Entropy of a four-state model with exclusions up to second neighbours on the square lattice

Each site of the infinite square lattice is in one of the states a, b, c, d. Nearest neighbours may not form the pairs aa, bb, cc or dd, and diagonal neighbours may not form the pairs ad, bc or bd, in either order. All allowed configurations have weight 1. Bound κ = lim Z^(1/N), where Z sums these weights on a rectangle of N sites with free boundaries. The entropy per site is ln κ.

Bounds are rounded outwards (lower ones down, upper ones up), and the gaps between them come from the printed numbers.

Let λₙ and μₙ be the growth factors of Z per row on an open strip and on a cylinder, with rows of n sites. Building Z column by column instead uses a matrix S that is symmetric, because the weights are mirror symmetric. Rayleigh's principle for S, with half of a strip as trial vector, gives κ^(n−m) ≥ λₙ/λₘ for odd m < n, and tr Sⁿ gives κⁿ ≤ μₙ for even n (Calkin–Wilf).

Each growth factor is the top eigenvalue of a transfer matrix T. Rows equivalent under spatial symmetry or exchanging a with c and b with d form one class, as do those joined by a slash, which continue alike. Entry (i, j) sums the weights of all rows of class j that can follow one of class i. Rows that are forbidden, or that nothing can follow, are left out.

Strip of 1, on a, b: T = [1 2; 2 1], so λ₁ = 3.
Strip of 2, on ab, ac/bd, ad: T = [1 0 1; 0 2 2; 1 2 2] has the characteristic factor x³ − 5x² + 3x + 2, so λ₂ ≈ 4.1642. Closing it changes nothing, so μ₂ = λ₂.
Strip of 3, on aba, abc, abd, aca/adb/bdb, acb, ada, bab, bcb: T = [0 0 0 0 0 0 1 1; 0 0 0 0 1 0 1 1; 0 0 0 0 1 0 0 1; 0 0 0 4 2 1 0 1; 0 1 1 4 2 1 0 1; 0 0 0 4 2 1 1 1; 1 2 0 0 0 1 0 0; 1 2 2 4 2 1 0 1] maps (6, 11, 10, 37, 40, 38, 8, 43) to (51, 91, 83, 309, 330, 317, 66, 357), so 330/40 ≤ λ₃ ≤ 51/6. Numerically, λ₃ ≈ 8.3149.
Strip of 4, on abab, abca, abcb, abda/abdb, abdc, acac/acbd/adbc/adbd/bdbd, acad/bcbd, acbc, adad, adcd, babd, bcad: T = [1 0 1 0 0 0 0 0 1 1 0 0; 0 0 0 0 0 0 2 0 1 1 1 1; 1 0 1 0 0 0 2 0 1 1 1 1; 0 0 0 0 0 0 2 0 1 0 0 1; 0 0 0 0 0 0 0 0 0 0 0 1; 0 0 0 0 0 7 4 2 2 0 0 1; 0 1 1 2 0 7 4 2 2 0 0 1; 0 0 0 0 0 7 4 2 2 1 1 1; 1 1 1 2 0 7 4 2 2 1 1 1; 1 1 1 0 0 0 0 1 1 1 0 0; 0 1 1 0 0 0 0 1 1 0 0 0; 0 2 2 4 1 7 4 2 2 0 0 1] maps (12, 33, 36, 31, 8, 117, 125, 119, 128, 21, 19, 133) to (197, 551, 599, 511, 133, 1946, 2077, 1986, 2129, 349, 316, 2216), so 197/12 ≤ λ₄ ≤ 551/33. Numerically, λ₄ ≈ 16.635.
Cylinder of 4, on abab, abcb, abdb, acac/acbd/adbd/bdbd, acad, adad: T = [1 2 0 0 0 1; 1 2 0 0 1 1; 0 0 0 0 1 1; 0 0 0 10 4 2; 0 1 1 10 4 2; 1 2 2 10 4 2] maps (4, 7, 6, 47, 48, 49) to (67, 115, 97, 760, 773, 790), so 773/48 ≤ μ₄ ≤ 67/4. Numerically, μ₄ ≈ 16.149.

Each eigenvalue lies between a Rayleigh quotient and the largest ratio (Tv)ᵢ/vᵢ of a positive vector (Collatz–Wielandt), and what follows uses those enclosures unrounded, or the exact values. The table takes the best m, and gives the least gap so far in ln κ over the entropy, Δ ≈ 0.695 per site.
n | m | κ ≥ | κ ≤ | gap/Δ | time
2 | 1 | 1.3880 | 2.0407 | 55% | <0.01 s
3 | 1 | 1.6648 | – | 29% | <0.01 s
4 | 3 | 2.0006 | 2.0047 | 0.29% | <0.01 s
5 | 3 | 2.0022 | – | 0.18% | <0.01 s
6 | 5 | 2.004179 | 2.004273 | 0.0067% | 0.04 s
7 | 5 | 2.004216 | – | 0.0041% | 0.03 s
8 | 7 | 2.0042637 | 2.0042662 | 0.00018% | 0.9 s
9 | 7 | 2.0042646 | – | 0.00011% | 0.9 s

Parity matters here: μ₃ = 0.

Altogether 2.0042646 ≤ κ ≤ 2.0042662, so 0.69527721 ≤ ln κ ≤ 0.69527801. With activities exp(∓0.002) for state a, μ₈ gives κ ≤ 2.0032626 and κ ≤ 2.0052713. By convexity, with κ ≥ 2.0042646, its share ρ of the sites obeys 0.2500 ≤ ρ ≤ 0.2511.